Bounds without integrals for a well between two plateaus

(a) A particle on the line has H = −d²/dx² + V with V = −(1/2) tanh⁴x + (1/2) tanh³x + 12 tanh²x (ħ²/2m = 1). E₀ is its lowest energy. Enclose E₀ between the extremes of local energies.
(b) As in (a), with V = −tanh⁴x + (1/2) tanh³x + 12 tanh²x.
(c) As in (a), with V = −2 tanh⁴x + (1/2) tanh³x + 12 tanh²x.

Bounds are rounded outwards (lower ones down, upper ones up). Gaps and percentages come from the rounded numbers as printed.

(a) Put t = tanh x ∈ (−1, 1), so that t′ = 1 − t² and V = −t⁴/2 + t³/2 + 12t², which tends to 11 on the left and 12 on the right.

The positive function φ = exp(−∫W dx) has the local energy U = Hφ/φ = V + W′ − W². Barta's inequality gives E₀ ≥ inf U. If φ has finite energy, its energy is an average of U, so E₀ ≤ sup U too.

With W = at, U = −t⁴/2 + t³/2 + (−a² − a + 12)t² + a, and inf U is largest near a = 2.85. For W = 17t/6,
  W′ = 17/6 − 17t²/6 and W² = 289t²/36
  U = −t⁴/2 + t³/2 + 41t²/36 + 17/6
  U − 17/6 = −t⁴/2 + t³/2 + 41t²/36 = t²(t + 1)(1 − t/2) + 5t²/36 ≥ 0
so E₀ ≥ 17/6 > 2.833.

The same form can make sup U small instead. For W = 121t/40,
  W′ = 121/40 − 121t²/40 and W² = 14641t²/1600
  U = −t⁴/2 + t³/2 − 281t²/1600 + 121/40
  121/40 − U = t⁴/2 − t³/2 + 281t²/1600 = (1/2)t²(t − 1/2)² + 81t²/1600 ≥ 0
so E₀ ≤ 121/40 = 3.025. Here W runs from −121/40 to 121/40, so φ decays at both ends.

With W = bt³ + at, U = −b²t⁶ − (2ab + 3b + 1/2)t⁴ + t³/2 + (−a² − a + 3b + 12)t² + a, and inf U is largest near a = 2.93 and b = −0.106. For W = 44t/15 − t³/10,
  W′ = 3t⁴/10 − 97t²/30 + 44/15 and W² = t⁶/100 − 44t⁴/75 + 1936t²/225
  U = −t⁶/100 + 29t⁴/75 + t³/2 + 73t²/450 + 44/15
  U − 2138/729 = (t + 2/3)²[(1/360)(t − 2/3)² + t²(t + 1)(7/300 − t/100) + 25t²/72] ≥ 0
so E₀ ≥ 2138/729 > 2.932.

So 2.932 ≤ E₀ ≤ 3.025, a gap of 3.1% of the zero-point energy. Numerically (uncertified) E₀ ≈ 2.9749. On the same scale the lower bounds 2.833 and 2.932 miss it by 4.8% and 1.4%, and the upper by 1.7%.

(b) Put t = tanh x ∈ (−1, 1), so that t′ = 1 − t² and V = −t⁴ + t³/2 + 12t², which tends to 21/2 on the left and 23/2 on the right.

With W = at, U = −t⁴ + t³/2 + (−a² − a + 12)t² + a, and inf U is largest near a = 2.78. For W = 11t/4,
  W′ = 11/4 − 11t²/4 and W² = 121t²/16
  U = −t⁴ + t³/2 + 27t²/16 + 11/4
  U − 11/4 = −t⁴ + t³/2 + 27t²/16 = t²(t + 1)(3/2 − t) + 3t²/16 ≥ 0
so E₀ ≥ 11/4 = 2.75.

The same form can make sup U small instead. For W = 3t,
  W′ = 3 − 3t² and W² = 9t²
  U = −t⁴ + t³/2 + 3
  1881/625 − U = t⁴ − t³/2 + 6/625 = (t − 2/5)²[(t + 3/20)² + 3/80] + t²/50 ≥ 0
so E₀ ≤ 1881/625 < 3.010. Here W runs from −3 to 3, so φ decays at both ends.

With W = bt³ + at, U = −b²t⁶ − (2ab + 3b + 1)t⁴ + t³/2 + (−a² − a + 3b + 12)t² + a, and inf U is largest near a = 2.91 and b = −0.164. For W = 29t/10 − 3t³/20,
  W′ = 9t⁴/20 − 67t²/20 + 29/10 and W² = 9t⁶/400 − 87t⁴/100 + 841t²/100
  U = −9t⁶/400 + 8t⁴/25 + t³/2 + 6t²/25 + 29/10
  U − 29/10 = −9t⁶/400 + 8t⁴/25 + t³/2 + 6t²/25 = (25/96)t²(t + 24/25)² + (9/400)t⁴(t + 1)(1 − t) + 89t⁴/2400 ≥ 0
so E₀ ≥ 29/10 = 2.9.

The same form can make sup U small instead. For W = 3t − t³/20,
  W′ = 3t⁴/20 − 63t²/20 + 3 and W² = t⁶/400 − 3t⁴/10 + 9t²
  U = −t⁶/400 − 11t⁴/20 + t³/2 − 3t²/20 + 3
  3 − U = t⁶/400 + 11t⁴/20 − t³/2 + 3t²/20 = (5/12)t²(t − 3/5)² + t⁶/400 + 2t⁴/15 ≥ 0
so E₀ ≤ 3. Here W runs from −59/20 to 59/20, so φ decays at both ends.

So 2.900 ≤ E₀ ≤ 3.000, a gap of 3.4% of the zero-point energy. Numerically (uncertified) E₀ ≈ 2.9501. On the same scale the lower bounds 2.750 and 2.900 miss it by 6.8% and 1.7%, and the upper bounds 3.010 and 3.000 by 2.0% and 1.7%.

(c) Put t = tanh x ∈ (−1, 1), so that t′ = 1 − t² and V = −2t⁴ + t³/2 + 12t², which tends to 19/2 on the left and 21/2 on the right.

With W = at, U = −2t⁴ + t³/2 + (−a² − a + 12)t² + a, and inf U is largest near a = 2.62. For W = 13t/5,
  W′ = 13/5 − 13t²/5 and W² = 169t²/25
  U = −2t⁴ + t³/2 + 66t²/25 + 13/5
  U − 13/5 = −2t⁴ + t³/2 + 66t²/25 = t²(t + 1)(5/2 − 2t) + 7t²/50 ≥ 0
so E₀ ≥ 13/5 = 2.6.

The same form can make sup U small instead. For W = 3t,
  W′ = 3 − 3t² and W² = 9t²
  U = −2t⁴ + t³/2 + 3
  769/256 − U = 2t⁴ − t³/2 + 1/256 = (t − 1/4)²[2(t + 1/8)² + 1/32] + t²/16 ≥ 0
so E₀ ≤ 769/256 < 3.004. Here W runs from −3 to 3, so φ decays at both ends.

With W = bt³ + at, U = −b²t⁶ − (2ab + 3b + 2)t⁴ + t³/2 + (−a² − a + 3b + 12)t² + a, and inf U is largest near a = 2.86 and b = −0.284. For W = 57t/20 − 3t³/10,
  W′ = 9t⁴/10 − 15t²/4 + 57/20 and W² = 9t⁶/100 − 171t⁴/100 + 3249t²/400
  U = −9t⁶/100 + 61t⁴/100 + t³/2 + 51t²/400 + 57/20
  U − 57/20 = −9t⁶/100 + 61t⁴/100 + t³/2 + 51t²/400 = (25/51)t²(t + 51/100)² + (9/100)t⁴(t + 1)(1 − t) + 38t⁴/1275 ≥ 0
so E₀ ≥ 57/20 = 2.85.

The same form can make sup U small instead. For W = 59t/20 − t³/5,
  W′ = 3t⁴/5 − 71t²/20 + 59/20 and W² = t⁶/25 − 59t⁴/50 + 3481t²/400
  U = −t⁶/25 − 11t⁴/50 + t³/2 − 101t²/400 + 59/20
  59/20 − U = t⁶/25 + 11t⁴/50 − t³/2 + 101t²/400 = t²(t − 3/4)²[(1/25)(t + 3/4)² + 271/3560] + (1681/8900)t²(t − 335/328)² ≥ 0
so E₀ ≤ 59/20 = 2.95. Here W runs from −11/4 to 11/4, so φ decays at both ends.

So 2.850 ≤ E₀ ≤ 2.950, a gap of 3.4% of the zero-point energy. Numerically (uncertified) E₀ ≈ 2.8987. On the same scale the lower bounds 2.600 and 2.850 miss it by 10% and 1.7%, and the upper bounds 3.004 and 2.950 by 3.6% and 1.8%.